Temple's bound with a proved gap for a 12-site piece of the triangular lattice in the Hubbard model

The sites, with one orbital each, lie on a triangular grid:

 1   2       3   4
   5   6   7       8
     9  10  11  12

The 18 nearest-neighbour bonds are 1–2, 3–4, 5–6–7, 9–10–11–12, 1–5, 2–5, 2–6, 3–7, 4–8, 5–9, 6–9, 6–10, 7–10, 7–11 and 8–12. The Hamiltonian is H = −t Σ hᵢⱼ + U Σ nᵢ↑nᵢ↓, where hᵢⱼ = Σσ (c†ᵢσ cⱼσ + h.c.) hops along a bond. Here t = 1 and U = 3, so energies are in units of t.

With six electrons and total spin 0, this finite lattice model has 15,730 multiplets, with energies E₀ ≤ E₁ ≤ …. We bound E₀ from both sides, using only products of the Hamiltonian with vectors.

Bounds are rounded outwards: lower ones (including Temple's ρ) down, and upper ones (the mean energies) up. Differences and percentages come from the printed numbers.

Temple's inequality says that a state with mean energy m and variance σ² gives E₀ ≥ m − σ²/(ρ − m), provided that m < ρ ≤ E₁. It follows from ⟨(H − E₀)(H − ρ)⟩ ≥ 0. A Ritz value for E₁ is an upper bound, so it can't serve as ρ. But the repulsion is positive, so no level Eⱼ falls as U grows, and at U = 0 all are known. The one-electron levels are −3.5699, −2.2527, −1.5256, −1.0260, −0.6276, 0.3640, 0.5905, 1, 1.2531, 1.6747, 1.8777 and 2.2417. Listing their occupations from the lowest up, the free singlets begin:

level | occupations | energy
E₀ | 222 | −14.6964
E₁ | 2211 | −14.1968
E₂ | 22101 | −13.7984
E₃ | 2202 | −13.6972
E₄ | 2121 | −13.4697
E₅ | 22011 | −13.2988
E₆ | 21201 | −13.0713
E₇ | 2112 | −12.9701
E₈ | 22002 | −12.9004
E₉ | 221001 | −12.8068
E₁₀ | 2210001 | −12.5803
E₁₁–E₁₂ | 21111 | −12.5717
E₁₃ | 220101 | −12.3072
E₁₄ | 2022 | −12.2430

The free E₁ gives ρ = −14.197, but at U = 3 the best trial state has m = −13.008302, which is above it. So start from E₁₄ ≥ −12.243 and raise U in steps, with the start and the steps planned from the numerical low spectrum up to the final U. Eⱼ ≥ x means that at most j levels lie below x, so finding i of them in a window under x leaves at most j − i below the window, there and at all larger U. Residuals verify each value to 10⁻⁴ (1.1 s in all, without the planning).

U | known | eigenvalues found below that | conclusion
0.05 | E₁₄ ≥ −12.243 | −12.2687 | E₁₃ ≥ −12.269
0.35 | E₁₃ ≥ −12.269 | −12.2869, −12.2898, −12.3265 | E₁₀ ≥ −12.327
0.6 | E₁₀ ≥ −12.327 | −12.3546, −12.3993, −12.5060, −12.6109 | E₆ ≥ −12.611
1 | E₆ ≥ −12.611 | −12.6172, −12.7407 | E₄ ≥ −12.741
1.25 | E₄ ≥ −12.741 | −12.7624 | E₃ ≥ −12.763
1.5 | E₃ ≥ −12.763 | −12.7832 | E₂ ≥ −12.784
2.3 | E₂ ≥ −12.784 | −12.7958 | E₁ ≥ −12.796

So ρ = −12.796 is valid at U = 3, whereas such a chain from E₁₀ or E₁₃ is estimated to end near −13.22 or −12.89. The trial states are Lanczos vectors grown from the free ground singlet, which has Σ⟨nᵢ↑nᵢ↓⟩ = 0.0463 + 0.0721 + 0.0201 + 0.0984 + 0.1032 + 0.0708 + 0.0762 + 0.1133 + 0.0239 + 0.0976 + 0.0491 + 0.0297 = 0.8007, and so m ≈ −14.6964 + 3×0.8007. The tridiagonal matrix begins with −12.29, −4.42, −0.82, −0.62, 2.83 on its diagonal and 2.21, 3.53, 6.26, 6.89 beside it. Lehmann's bound is Temple's for the vector of the same Krylov space that makes it highest. Widths are shares of the 0.714 that m gains in all.

Lanczos steps | m ≥ E₀ | σ² | ρ − m | Temple | width | Lehmann | width
0 | −12.294 | 4.90 | −0.502 | no bound | – | no bound | –
1 | −12.8734 | 0.799 | 0.0774 | −23.2 | 1446% | −22.6 | 1362%
2 | −12.947 | 0.264 | 0.151 | −14.70 | 246% | −14.27 | 185%
3 | −12.977 | 0.161 | 0.181 | −13.87 | 125% | −13.48 | 70%
4 | −12.9924 | 0.0937 | 0.1964 | −13.47 | 67% | −13.23 | 33%
6 | −13.005 | 0.0160 | 0.209 | −13.082 | 11% | −13.047 | 5.9%
8 | −13.0075 | 0.00354 | 0.2115 | −13.025 | 2.5% | −13.0165 | 1.3%
10 | −13.0080 | 0.000870 | 0.2120 | −13.0122 | 0.59% | −13.0101 | 0.29%
12 | −13.00823 | 0.000279 | 0.21223 | −13.0096 | 0.19% | −13.00881 | 0.081%
15 | −13.008290 | 0.000036 | 0.212290 | −13.00846 | 0.024% | −13.008369 | 0.011%
20 | −13.008302 | 0.0000081 | 0.212302 | −13.008341 | 0.0055% | −13.008311 | 0.0013%

Taking E₀ ≈ −13.008302, after four steps the upper bound is off by 0.0159 and Temple's by 0.46. The inequality allows the admixed states to sit at ρ, 0.212 above E₀, while their typical excitation energy σ²/(m − E₀) is 0.0937/0.0159 ≈ 5.9. The numerical E₁ ≈ −12.509 in place of ρ would narrow Temple's last bracket by a factor of 2.35. Temple's last bound is −13.008341, and Lehmann's best gives −13.008311 ≤ E₀ ≤ −13.008302. This singlet is nondegenerate, with the next at least 0.212302 higher.